Contact forces on a line: energy bounds for AAB, ABB and AABB with masses 3 : 1

Particles on a continuous line, at zero total momentum, have H = Σpᵢ²/2mᵢ − Σgᵢⱼ δ(xᵢ − xⱼ), with ħ = 1, masses m_A = 3 and m_B = 1, and couplings g_AA = 3, g_AB = 2 and g_BB = 2. Like particles are bosons. Bound the bottom E of the spectrum of AAB, ABB and AABB, and test its stability.

Bounds given as decimals are rounded outwards (lower ones down, upper ones up), and decimal values of ε down. Percentages come from the printed numbers.

Pairs. If the kinetic energy is shared out as Σaᵢⱼpᵢⱼ², with pᵢⱼ conjugate to xᵢ − xⱼ, each attractive pair contributes at least −g²/4a. With μ the reduced mass, the naive a = 1/[2μ(N − 1)], for N particles, drops the pairs' overall motion, and Hall and Post's a = (mᵢ + mⱼ)/(2μΣm) does not. Their optimized version also mixes spectators' momenta into each pᵢⱼ (particles are numbered alphabetically). Percentages are gaps to the best upper bound, relative to its size.
For AAB, the attractive pairs AA and AB get a = (1/6, 1/3) and E ≥ −27/2 + 2 × (−3) = −39/2 (63%), or a = (2/7, 8/21) and E ≥ −63/8 + 2 × (−21/8) = −105/8 (9.4%). With p₁₂ = (p₁ − p₂)/2 and p₁₃ = (p₁ − p₃)/2 + (1/3)p₂, the shares can be a = (0.3140, 0.3471), rounded down, and E ≥ −12.93 (7.8%).
For ABB, the attractive pairs AB and BB get a = (1/3, 1/2) and E ≥ 2 × (−3) − 2 = −8 (50%), or a = (8/15, 2/5) and E ≥ 2 × (−15/8) − 5/2 = −25/4 (17%). With p₁₂ = (p₁ − p₂)/2 + (2/11)p₃ and p₂₃ = (p₂ − p₃)/2, the shares can be a = (0.4795, 0.5541), rounded down, and E ≥ −5.976 (12%).
For AABB, the attractive pairs AA, AB and BB get a = (1/9, 2/9, 1/3) and E ≥ −81/4 + 4 × (−9/2) − 3 = −165/4 (97%), or a = (1/4, 1/3, 1/4) and E ≥ −9 + 4 × (−3) − 4 = −25 (19%). With p₁₂ = (p₁ − p₂)/2, p₁₃ = (p₁ − p₃)/2 + (5/17)p₂ + (4/17)p₄ and p₃₄ = (p₃ − p₄)/2, the shares can be a = (0.2829, 0.2973, 0.3569), rounded down, and E ≥ −24.21 (16%).

Orderings. Cut space into the orderings of the particles, and split each contact's g into shares y and y′ for the two orderings that meet there. In one ordering, give the particles numbers u that step up by y from left to right. Completing the squares |∂ᵢΨ + 2mᵢuᵢΨ|², with Σmu shifted to 0, absorbs those shares and leaves the energy ε = −2[Σmu² − (Σmu)²/Σm], so E ≥ min ε. One choice is y = g/2. Another is Barta's, 2mᵢuᵢ = −∂ᵢ ln ψ for ψ = exp(−Σκᵢⱼ|xᵢ − xⱼ|) with κ = μg, and then ε is ψ's local energy. Mirror images are counted together.
For AAB, κ = 9/2 (AA) and 3/2 (AB).
ordering | ε for y = g/2 | 2mu from ψ | its ε
AAB | −12 | −6, 3, 3 | −12
ABA | −12 | −6, 0, 6 | −12
The local energy is the same in every ordering, so ψ is the exact ground state.
For ABB, κ = 3/2 (AB) and 1 (BB).
ordering | ε for y = g/2 | 2mu from ψ | its ε
ABB | −32/5 | −3, 1/2, 5/2 | −19/4
BAB | −4 | −5/2, 0, 5/2 | −25/4
Halving is limited by ABB, where u = (0, 1, 2) and E ≥ −2[5 − 3²/5] = −32/5 (20%). Barta's choice is limited by BAB, and gives E ≥ −25/4 (17%).
For AABB, κ = 9/2 (AA), 3/2 (AB) and 1 (BB).
ordering | ε for y = g/2 | 2mu from ψ | its ε
AABB | −367/16 | −15/2, 3/2, 2, 4 | −79/4
ABAB | −19 | −15/2, −1, 9/2, 4 | −85/4
ABBA | −28 | −15/2, −1, 1, 15/2 | −79/4
BAAB | −19 | −4, −9/2, 9/2, 4 | −91/4
Halving is limited by ABBA, where u = (0, 1, 2, 3) and E ≥ −2[32 − 12²/8] = −28 (34%). Barta's choice is limited by BAAB, and gives E ≥ −91/4 (8.5%).

Best shares. Maximizing min ε, with y + y′ ≥ g at each contact, is a convex problem, whose solution is rounded here. The last column compares its multipliers with the orderings' probabilities in the best one-term trial state, each rounded so that they add up to 1. For ABB:
ordering | y | ε | probability
ABB | 0.845, 1 | −5.342 | 0.589 / 0.617
BAB | 1.155, 1.155 | −5.337 | 0.411 / 0.383
So E ≥ −5.342, and with six decimals in y, E ≥ −5.340 (0.28%, 0.01 s).
For AABB:
ordering | y | ε | probability
AABB | 1.5, 0.85, 1 | −20.98 | 0.371 / 0.382
ABAB | 0.864, 1.15, 1.21 | −20.97 | 0.278 / 0.277
ABBA | 0.79, 1, 0.79 | −20.97 | 0.071 / 0.071
BAAB | 1.136, 1.5, 1.136 | −20.98 | 0.280 / 0.270
So E ≥ −20.98, and with six decimals in y, E ≥ −20.975 (0.072%, 0.02 s).

Upper bounds. The state exp(−Σ c × gap between neighbours) is continuous if each rate c depends only on the two groups that the gap separates, and an ordering then has weight Π1/c, as does its mirror image.
For ABB, ψ has c = 3 (A|BB) and 5/2 (B|AB), and the weighted mean of its ε gives E ≤ −85/16. Rates (3.1, 2.5) give −5.319, and a sum of six such terms gives −5.325 (0.2 s).
For AABB, ψ has c = 15/2 (A|ABB), 4 (B|AAB), 6 (AA|BB) and 17/2 (AB|AB), and the weighted mean of its ε gives E ≤ −20.94. Rates (7.6, 3.9, 6.1, 8.4) give −20.952, and a sum of six such terms gives −20.960 (0.6 s).

Result. The same method bounds the fragments, whose energies are the break-up thresholds. For AAB, E = −12. The thresholds obey E(AA) ≥ −27/4 and E(AB) ≥ −3/2, so AAB is stable by at least 5.2. For ABB, −5.340 ≤ E ≤ −5.325. The thresholds obey E(AB) ≥ −3/2 and E(BB) ≥ −1, so ABB is stable by at least 3.8. For AABB, −20.975 ≤ E ≤ −20.960. The thresholds obey E(AAB) ≥ −12.000, E(BB) + E(AA) ≥ −7.750, E(ABB) ≥ −5.340 and E(AB) + E(AB) ≥ −3.000, so AABB is stable by at least 8.9.